Is there a complete gap above band 4 of a simple cubic lattice with space group Pn3̄?

An atom in the infinite continuum has H = −∇² + V with

V = −6 cos x cos y cos z + 0.8 [cos(3x + z) − cos(3x − z) + cyclic].

Lengths are in units of a/2π and energies of (2πħ/a)²/2m, for a cube of side a. Reciprocal vectors G = (h, j, l) have integer entries, and |G|² = h² + j² + l². Bound Δ = min E₅(k) − max E₄(k), over the whole Brillouin zone of the primitive cell. “+ cyclic” adds the two images, under x → y → z → x, of all the terms before it in its sum.

Bounds are rounded outwards (lower ones down, upper ones up), and squared distances are rounded up. Percentages and bounds on Δ come from the printed numbers, unless marked “before rounding” or “by slope”.

Term by term V ≥ −(6×1 + 0.8×6) = −10.8, and subdividing the cell proves V ≥ v = −6.44. Treated as separate oscillators (uncertified), the wells give no gap above band 4, to the digits shown.

well at (in units of π) | per primitive cell | V | curvatures κ | quanta √(2κ) | lowest level
(0.13, 0.13, 0.13) | 8 | −6.43 | 6.01, 13.0, 13.0 | 3.47, 5.10, 5.10 | 0.41
(0.20, 3/2, 1/2) | 12 | −4.06 | 7.18, 14.8, 18.7 | 3.79, 5.44, 6.12 | 3.62
(0.26, 0.26, 0.74) | 8 | −0.31 | 0.729, 0.729, 14.9 | 1.21, 1.21, 5.46 | 3.63

Symmetry and time reversal leave 1/24 of the zone, a polyhedron with corners Γ = (0, 0, 0), X = (1/2, 0, 0), M = (1/2, 1/2, 0), M′ = (1/2, 0, 1/2) and R = (1/2, 1/2, 1/2), where |k|² ≤ 3/4. Plane waves up to a cutoff give upper bounds. On the rest H(k) ≥ d(G) = (|G| − |k|max)² − 6.44. If every d exceeds 0.4, subtracting Σ V|G⟩⟨G|V/(d − 0.4) over them (Schur) gives a lower matrix, whose levels below 0.4 are lower bounds at every k. Where a coarse search puts the edges, the two matrices give:

G² up to | waves | least d | E₄ at X | E₅ at Γ
3 | 27 | (√4 − 0.866)² − 6.44 ≈ −5.2 | ≤ −0.57, no lower bound | ≤ 1.01, no lower bound
6 | 81 | (√8 − 0.866)² − 6.44 ≈ −2.6 | ≤ −1.28, no lower bound | ≤ 0.34, no lower bound
10 | 147 | (√11 − 0.866)² − 6.44 ≈ −0.4 | ≤ −1.42, no lower bound | ≤ 0.15, no lower bound
16 | 257 | (√17 − 0.866)² − 6.44 ≈ 4.2 | [−1.60, −1.48] | [−0.07, 0.08]
22 | 461 | (√24 − 0.866)² − 6.44 ≈ 9.8 | [−1.5207, −1.5115] | [0.030, 0.045]

With 461 waves, the symmetry points and corners show that Δ ≤ 0.05 + 1.53 = 1.58:

k | levels for V = 0 | lower bands, roughly | E₄ | E₅
Γ | 0, 1 (×6) | −1.7, −1.5, −1.5 | [−1.53, −1.51] | [0.03, 0.05]
X | 1/4 (×2), 5/4 (×8) | −1.6, −1.6, −1.5 | [−1.53, −1.51] | [0.23, 0.26]
M | 1/2 (×4), 3/2 (×8) | −1.6, −1.6, −1.6 | [−1.57, −1.55] | [0.24, 0.26]
R | 3/4 (×8) | −1.6, −1.6, −1.6 | [−1.57, −1.55] | [0.04, 0.07]

In between, use that H(k) − |k|² is affine in k. Cut the domain into eight cells and freeze the four lowest states of each centre. Their top Ritz value is at least E₄ and convex in k, so the corners prove E₄ ≤ −1.40:

corners (worst 6 cells) | top Ritz value there
(1/4, 0, 1/4), X, M′, (1/4, 1/4, 1/4) | −1.49, −1.40, −1.45, −1.47
(1/4, 1/4, 0), X, M, (1/4, 1/4, 1/4) | −1.49, −1.40, −1.45, −1.47
Γ, X, (1/4, 0, 1/4), (1/4, 1/4, 1/4) | −1.40, −1.42, −1.49, −1.47
Γ, X, (1/4, 1/4, 0), (1/4, 1/4, 1/4) | −1.40, −1.42, −1.49, −1.47
(1/4, 1/4, 1/4), X, M, (1/2, 1/4, 1/4) | −1.47, −1.41, −1.46, −1.51
(1/4, 1/4, 1/4), X, M′, (1/2, 1/4, 1/4) | −1.47, −1.41, −1.46, −1.51

For E₅, cut the domain afresh, and in each cell add to the lower matrix a large multiple of the projector on the centre's four lowest states. That has rank four, so the least eigenvalue μ is still at most E₅. For any point c, μ − |k − c|² is concave in k, so its least value at the corners bounds the whole cell. With rounded entries this gives E₅ ≥ −0.03:

corners (worst 6 cells) | μ there | c | squared distance to c | least difference
Γ, X, (1/4, 0, 1/4), (1/4, 1/4, 1/4) | −0.02, 0.19, 0.11, 0.11 | (0.04, 0.04, 0.04) | 0.01, 0.22, 0.09, 0.14 | −0.03
Γ, X, (1/4, 1/4, 0), (1/4, 1/4, 1/4) | −0.02, 0.19, 0.12, 0.11 | (0.04, 0.04, 0.04) | 0.01, 0.22, 0.09, 0.14 | −0.03
(1/4, 1/4, 1/4), (1/2, 1/4, 1/4), M, R | 0.11, 0.13, 0.20, 0.00 | (0.45, 0.45, 0.45) | 0.12, 0.09, 0.21, 0.01 | −0.01
(1/4, 1/4, 1/4), (1/2, 1/4, 1/4), M′, R | 0.11, 0.13, 0.20, 0.00 | (0.45, 0.45, 0.45) | 0.12, 0.09, 0.21, 0.01 | −0.01
(1/4, 0, 1/4), X, M′, (1/4, 1/4, 1/4) | 0.12, 0.18, 0.17, 0.09 | (0.35, 0.15, 0.26) | 0.04, 0.12, 0.11, 0.03 | 0.06
(1/4, 1/4, 0), X, M, (1/4, 1/4, 1/4) | 0.12, 0.18, 0.17, 0.09 | (0.35, 0.26, 0.15) | 0.04, 0.12, 0.11, 0.03 | 0.06

Conversely, E₄ ≥ −1.5207 at X and E₅ ≤ 0.045 at Γ, so Δ ≤ 1.5657. The slack is the distance to that, as a share of its size. Now bisect the worst cell repeatedly, each half keeping its parent's bound if that is better. Here the corner values and distances aren't rounded. For comparison, the last column uses only that √(E + 6.44) has slope at most 1 in k, with at least as many cells.

cells | max E₄ ≤ | min E₅ ≥ | Δ ≥ | slack | time | Δ ≥, by slope
2 + 2 | −1.27 | −0.27 | 1.00 | 36% | 0.4 s | −2.79
8 + 8 | −1.40 | −0.02 | 1.38 | 12% | 1.9 s | −1.13
40 + 40 | −1.473 | 0.029 | 1.502 | 4.1% | 11 s | −0.13
200 + 40 | −1.503 | 0.029 | 1.532 | 2.2% | 17 s | 0.56

So 1.532 ≤ Δ ≤ 1.5657, and the gap is complete. Before rounding, the cutoff's uncertainty in the two levels behind the upper bound makes up 75% of this interval. The cells that could still hold the edges are too spread out to locate them.

The same proof at other depths gives:

V scaled by | max E₄ | min E₅ | Δ
0.25 | [0.77, 0.78] | [0.83, 0.85] | [0.05, 0.08]
0.5 | [0.11, 0.14] | [0.74, 0.77] | [0.60, 0.66]
0.75 | [−0.65, −0.64] | [0.48, 0.50] | [1.12, 1.15]
1 | [−1.5207, −1.503] | [0.029, 0.045] | [1.532, 1.5657]